The Neumann gap of a polyomino of 21 squares

· A B C · · · ·
· D E F G H I J
· · K L M · · N
· O P · Q R · ·
S T U · · · · ·

With ∂ψ/∂n = 0 on the boundary of these 21 unit squares, the continuum −∇² has λ₁ = 0. Bound λ₂. Does the Payne–Weinberger bound for convex regions survive?

Bounds are rounded outwards (lower ones down, upper ones up). Widths and ratios come from the printed bounds.

Let m be the mean of ψ on a square. Over adjacent pairs, Σ(m − m′)² ≤ ∫|∇ψ|², and the variance within the squares is at most ∫|∇ψ|²/π². Adding the variances between and within them gives 1/λ₂ ≤ 1/a + 1/π², where a is the gap of the squares' graph Laplacian.

Dropping AD, BE, KL, LM and TU leaves a tree. Join every pair of squares by its path. By Cauchy–Schwarz, 21/a is at most the largest total length of the paths through one link.

link | smaller side | sizes | each side's summed distances to it | total length
EF | DEKOPSTU | 8, 13 | 19, 31 | 8×13 + 13×19 + 8×31 = 599
FG | GHIJMNQR | 8, 13 | 16, 34 | 8×13 + 13×16 + 8×34 = 584
EK | KOPSTU | 6, 15 | 12, 45 | 6×15 + 15×12 + 6×45 = 540
KP | OPSTU | 5, 16 | 7, 60 | 5×16 + 16×7 + 5×60 = 492
GH | HIJN | 4, 17 | 6, 53 | 4×17 + 17×6 + 4×53 = 382
OP | OST | 3, 18 | 3, 77 | 3×18 + 18×3 + 3×77 = 339
HI | IJN | 3, 18 | 3, 70 | 3×18 + 18×3 + 3×70 = 318
GM | MQR | 3, 18 | 3, 57 | 3×18 + 18×3 + 3×57 = 279
CF | ABC | 3, 18 | 3, 52 | 3×18 + 18×3 + 3×52 = 264
OT | ST | 2, 19 | 1, 95 | 2×19 + 19×1 + 2×95 = 247
IJ | JN | 2, 19 | 1, 88 | 2×19 + 19×1 + 2×88 = 233
MQ | QR | 2, 19 | 1, 75 | 2×19 + 19×1 + 2×75 = 207
BC | AB | 2, 19 | 1, 70 | 2×19 + 19×1 + 2×70 = 197
ST | S | 1, 20 | 0, 114 | 20 + 114 = 134
JN | N | 1, 20 | 0, 107 | 20 + 107 = 127
QR | R | 1, 20 | 0, 94 | 20 + 94 = 114
AB | A | 1, 20 | 0, 89 | 20 + 89 = 109
PU | U | 1, 20 | 0, 82 | 20 + 82 = 102
DE | D | 1, 20 | 0, 62 | 20 + 62 = 82
FL | L | 1, 20 | 0, 57 | 20 + 57 = 77

So a ≥ 21/599 and λ₂ ≥ 0.0349. The full Laplacian has the diagonal (2, 3, 2, 2, 4, 4, 3, 2, 2, 2, 3, 3, 3, 1, 2, 3, 2, 1, 1, 3, 2). With 0.09 taken off it, the pivots are 1.91, 2.39, 1.49, 1.24, 2.05, 2.22, 2.46, 1.50, 1.24, 1.11, 2.14, 1.41, 0.876, −0.132, 1.91, 2.02, 1.83, 0.363, 0.910, 1.15, 0.0012. Only N's is negative, so a > 0.09 and λ₂ ≥ 0.0891. From above, try a bilinear ψ with these corner values:

  ·  −3  −3  −2  −1   ·   ·   ·   ·
  ·  −4  −3  −2   0   7  14  20  22
  ·  −4  −4  −3   1   5  14  21  22
  · −11  −9  −5   1   2   2  23  23
−14 −12 −11 −11   1   1   2   ·   ·
−13 −13 −12 −12   ·   ·   ·   ·   ·

Summed from A to U, ∫|∇ψ|² = (4 + 6 + 16 + 4 + 12 + 58 + 192 + 394 + 256 + 16 + 120 + 160 + 60 + 16 + 28 + 136 + 4 + 4 + 10 + 12 + 6)/6 = 757/3, ∫ψ² = (382 + 228 + 64 + 508 + 330 + 64 + 474 + 3796 + 10840 + 16264 + 1050 + 160 + 210 + 17830 + 4174 + 2980 + 58 + 112 + 6088 + 5190 + 4764)/36 = 37783/18 and ∫ψ = 3/2. Without its mean, ψ gives λ₂ ≤ 0.121. On triangles of diameter h, Crouzeix–Raviart elements with Liu's correction, and conforming linear ones, give these lower and upper bounds:

h | edges | lower | upper | width/upper | time
1 | 143 | 0.098 | 0.120 | 18% | 10 ms
1/2 | 538 | 0.1038 | 0.1124 | 7.7% | 20 ms
1/4 | 2084 | 0.1061 | 0.1096 | 3.2% | 40 ms
1/8 | 8200 | 0.1071 | 0.1086 | 1.4% | 0.5 s (also bounding λ₃ to λ₆)

The farthest corners are 8 apart across and 4 in height. For a convex region, Payne and Weinberger would give λ₂ ≥ π²/80 = 0.123. Here that is false: it is 1.13 times the upper bound 0.1086, and the bilinear trial state already refutes it.